How much charge puts NeF¹⁸⁺'s 4fφ level at −7.03125?

An electron in ℝ³ has H = −½Δ − λ(10/r_A + 9/r_B) in atomic units, with A and B fixed 0.8 apart. 4fφ is the lowest level with axial angular momentum 3. We enclose the coupling λ at which its energy is −7.03125.

Bounds are rounded outwards (lower ones down, upper ones up), and the denominator ⟨P·WP⟩ is rounded down. Gaps come from the printed bounds.

Put ξ = (r_A+r_B)/0.8, η = (r_B−r_A)/0.8 and ψ = (x+iy)³e^(−1.5ξ)P(ξ,η), with AB along z. Times 2r_Ar_B, the equation becomes LP = λWP, with W = 15.2ξ + 0.8η ≥ 14.4 and
LP = −(ξ²−1)(P_ξξ − 3P_ξ) − 8ξ(P_ξ − 1.5P) − (1−η²)(P_ηη − 2.25P) + 8ηP_η.
L is symmetric for the weight [(ξ²−1)(1−η²)]³e^(−3ξ), under which ξ and η are independent, with ⟨ξ⟩ = 392/141, ⟨ξ²⟩ = 3559/423, ⟨ξ³⟩ = 3904/141, ⟨ξ⁴⟩ = 41815/423, ⟨η²⟩ = 1/9, ⟨η⁴⟩ = 1/33, ⟨η⁶⟩ = 5/429 and ⟨η⁸⟩ = 7/1287.

λ is the lowest eigenvalue of this problem, and Temple's bound needs a floor ρ under the second. The values of 1/λ are the eigenvalues of the attraction relative to −½Δ + 7.03125. For one charge Z they are (4/15)Z times 1/4 (once), 1/5, 1/6, …, from hydrogen's levels at m = 3. By Weyl's inequality, the sum's second is at most A's second plus B's first. So 1/λ₂ ≤ (8/3)(1/5) + (12/5)(1/4), and ρ = 15/17 will do. Adding the two top ones already gives λ ≥ 15/19.

L acts as
L(1) = 2.25 + 12ξ − 2.25η²,
L(ξ) = −3 − 5.75ξ + 15ξ² − 2.25ξη²,
L(η²) = −2 + 20.25η² + 12ξη² − 2.25η⁴,
L(η) = 10.25η + 12ξη − 2.25η³,
so P = 10 + ξ + η + 2η² has LP = 15.5 + 114.25ξ + 10.25η + 15ξ² + 12ξη + 18η² + 21.75ξη² − 2.25η³ − 4.5η⁴ and WP = 152ξ + 8η + 15.2ξ² + 16ξη + 0.8η² + 30.4ξη² + 1.6η³.
Then ⟨P·LP⟩/⟨P·WP⟩ ≈ 6235.887/7461.280, the mean, is between 0.83576 and 0.83577, so λ ≤ 0.83577. The residual f = LP − 0.84WP is
15.5 − 13.43ξ + 3.53η + 2.232ξ² − 1.44ξη + 17.328η² − 3.786ξη² − 3.594η³ − 4.5η⁴.
Averaged over η, f² is about 303.866 − 481.817ξ + 269.507ξ² − 61.8294ξ³ + 4.98182ξ⁴, and its exact coefficients give ⟨f²⟩ ≤ 12.5. The variance is at most ⟨f²/W⟩/⟨P·WP⟩, and W ≥ 14.4 puts that under 12.5/(14.4×7461.280) ≤ 0.000117. Temple's bound, mean − variance/(ρ − mean), is λ ≥ 0.83576 − 0.000117/(15/17 − 0.83577) ≥ 0.8332.

Goerisch's device recovers what W ≥ 14.4 wastes: for any polynomial w, ⟨f²/W⟩ ≤ 2⟨fw⟩ − ⟨Ww²⟩ + ⟨(f−Ww)²⟩/14.4. From 0.869 at w = 0, the best w of degrees (0,1) in ξ and η gives 0.618 (λ ≥ 0.83398), (1,2) gives 0.409 (λ ≥ 0.83458), (1,4) gives 0.406 (λ ≥ 0.83459), (2,6) gives 0.294 (λ ≥ 0.83491) and (4,8) gives 0.271 (λ ≥ 0.83498).

At w = 0, dropping any term but the 10 from 10 + ξ + η + 2η² leaves [0.820, 0.837] without ξ, [0.8303, 0.8359] without 2η² and [0.8317, 0.8360] without η.

Lehmann's method maximizes Temple's bound over all P of given degrees in ξ and η, still with ρ = 15/17. The small w has the same degrees as P, and the large w, which the gap refers to, one more in ξ and two more in η. Each row raises whichever degree turns out to help more.
degrees | λ ≥ (small w) | λ ≥ (large w) | λ ≤ | gap/λ | time
(0,0) | 0.8204 | 0.8296 | 0.8369 | 0.87% | 2 ms
(1,0) | 0.8305 | 0.8339 | 0.8361 | 0.26% | 3 ms
(1,1) | 0.8319 | 0.8343 | 0.8359 | 0.19% | 6 ms
(1,2) | 0.83504 | 0.83538 | 0.83575 | 0.044% | 10 ms
(2,2) | 0.835624 | 0.835670 | 0.835721 | 0.0061% | 20 ms
(3,2) | 0.835693 | 0.835706 | 0.835719 | 0.0016% | 40 ms
(4,2) | 0.8357038 | 0.8357122 | 0.8357179 | 0.00068% | 60 ms
(4,3) | 0.8357129 | 0.8357154 | 0.8357177 | 0.00028% | 0.1 s
(5,3) | 0.8357148 | 0.8357165 | 0.8357177 | 0.00014% | 0.2 s

By scaling, charges 10 and 9 at the distance 0.8λ have the energy (−7.03125)/λ². By the virial theorem, distance times energy falls as they part, so NeF¹⁸⁺ at 0.8 has 4fφ below (−7.03125)/0.835718 ≤ −8.413.